Freezing one spin at a time: a lower bound for a seven-site cluster with 14 bonds in the Hubbard model

The seven sites have one orbital each, and the 14 bonds are 1–2–3–4–5–6, 1–6, 1–7, 2–6, 2–7, 3–5, 3–7, 4–6, 4–7 and 5–7. The Hamiltonian is H = −t Σ hᵢⱼ + U Σ nᵢ↑nᵢ↓, where hᵢⱼ = Σσ (c†ᵢσ cⱼσ + h.c.) hops along a bond. Here t = 1 and U = 6, so energies are in units of t.

We bound E₀, the lowest energy of this finite lattice model with six electrons, from below using only 7×7 matrices.

Bounds are rounded outwards (lower ones down, upper ones up), unless marked “about”. Gaps and percentages come from the printed numbers.

The one-electron levels are −4.062, −1.156, −0.398, 0.544, 1, 1.577 and 2.495, so six free electrons close a shell below a gap of 0.942. Minimizing the one-body part and the interaction separately gives about −11.23. From above, the best determinant found, which breaks spin symmetry with |n↑ − n↓| up to 0.82, gives −5.182 and a Lanczos vector of spin 0 over 1225 determinants gives E₀ ≤ −6.511, a correlation energy of 1.329.

Every multiplet has a state with three electrons of each spin. Write H = H↑ + H↓, where H↑ has the up spins' one-body terms and half of the interaction. The down electrons don't move in H↑ (a Falicov–Kimball model), so its minimum is found by freezing them on three sites, raising those by 3, and filling the lowest three levels. H↓ has the same minimum. There are 35 patterns, in 25 symmetry classes, and all were bounded in interval arithmetic in <0.01 s. These are the lowest eight and the highest two. A bond is cut if just one of its ends holds a frozen electron.

frozen on | equivalent patterns | bonds cut | moving electrons there | energy ≥
{2, 3, 4} | 2 | 8 | 0.33 | −3.6939
{1, 4, 7} | 2 | 8 | 0.33 | −3.6887
{1, 3, 4} | 2 | 9 | 0.31 | −3.6789
{2, 4, 5} | 1 | 10 | 0.35 | −3.5744
{2, 4, 7} | 2 | 9 | 0.38 | −3.5654
{4, 6, 7} | 2 | 9 | 0.34 | −3.5027
{4, 5, 7} | 1 | 7 | 0.47 | −3.3454
{3, 4, 7} | 2 | 7 | 0.49 | −3.2176
{1, 2, 7} | 1 | 6 | 0.56 | −2.8834
{1, 2, 6} | 1 | 5 | 0.45 | −2.4369

With {2, 3, 4} frozen, the filled levels are −3.151, −0.456 and −0.088, and the next is 1.759. Before rounding, the filled levels add up to the table's first energy, so E₀ ≥ 2×(−3.6939) = −7.3878. That closes 81% of the distance from −11.23 to the upper bound and leaves 66% of the correlation energy.

Nothing yet makes the frozen and the moving electrons share one density, as the two spins do at Sᶻ = 0 in any multiplet. Adding Σ wᵢ(nᵢ↑ − nᵢ↓) to H↑ and subtracting it from H↓ leaves H unchanged, and keeps the halves mirror images. A moving electron now pays wᵢ and a frozen one −wᵢ. The table gives mean densities per spin and site for the pattern above, each rounded on its own, and tuned values of w, with w₁ = 0.

equivalent sites | frozen | moving | trial state | w
1 | 0 | 0.66 | 0.44 | 0
2 | 1 | 0.10 | 0.41 | −0.01
3 | 1 | 0.11 | 0.45 | −0.23
4, 5 | 1/2 | 0.35 | 0.42 | −0.3
6 | 0 | 0.74 | 0.45 | 0.1
7 | 0 | 0.67 | 0.41 | −0.24

lowest patterns now | bonds cut | filled levels' sum ≥ | Σw over the pattern | energy ≥
{4, 6, 7} | 9 | −3.9335 | −0.44 | −3.4935
{2, 6, 7} | 9 | −3.6431 | −0.15 | −3.4931
{2, 3, 4} | 8 | −4.0316 | −0.54 | −3.4916
{2, 4, 6} | 8 | −3.7014 | −0.21 | −3.4914
{1, 3, 4} | 9 | −4.0208 | −0.53 | −3.4908
{1, 4, 7} | 8 | −4.0295 | −0.54 | −3.4895

So E₀ ≥ 2×(−3.4935) = −6.9870, and the gap shrinks by 46%, to 36% of the correlation energy. For other U and electron numbers N the same steps give:

U | N | a lowest pattern at w = 0 | bonds cut | E₀ ≥ | with tuned w | E₀ ≤ (determinant)
−4 | 6 | {1, 6, 7} | 8 | −18.662 | −18.437 | −17.192
0.5 | 6 | {4, 5, 7} | 7 | −10.704 | −10.602 | −10.561
2 | 6 | {1, 4, 7} | 8 | −9.364 | −9.100 | −8.572
4 | 6 | {2, 3, 4} | 8 | −8.178 | −7.818 | −6.368
8 | 6 | {1, 3, 4} | 9 | −6.832 | −6.437 | −4.475
16 | 6 | {1, 3, 4} | 9 | −5.723 | −5.290 | −3.273
6 | 2 | {1} | 3 | −7.835 | −7.572 | −7.232
6 | 4 | {3, 6} | 8 | −9.063 | −8.629 | −7.439
6 | 8 | {3, 4, 5, 7} | 5 | −1.487 | −0.823 | 1.170
6 | 10 | {1, 2, 3, 6, 7} | 6 | 10.776 | 11.198 | 12.257
6 | 12 | {2, 3, 4, 5, 6, 7} | 3 | 25.115 | 25.465 | 25.855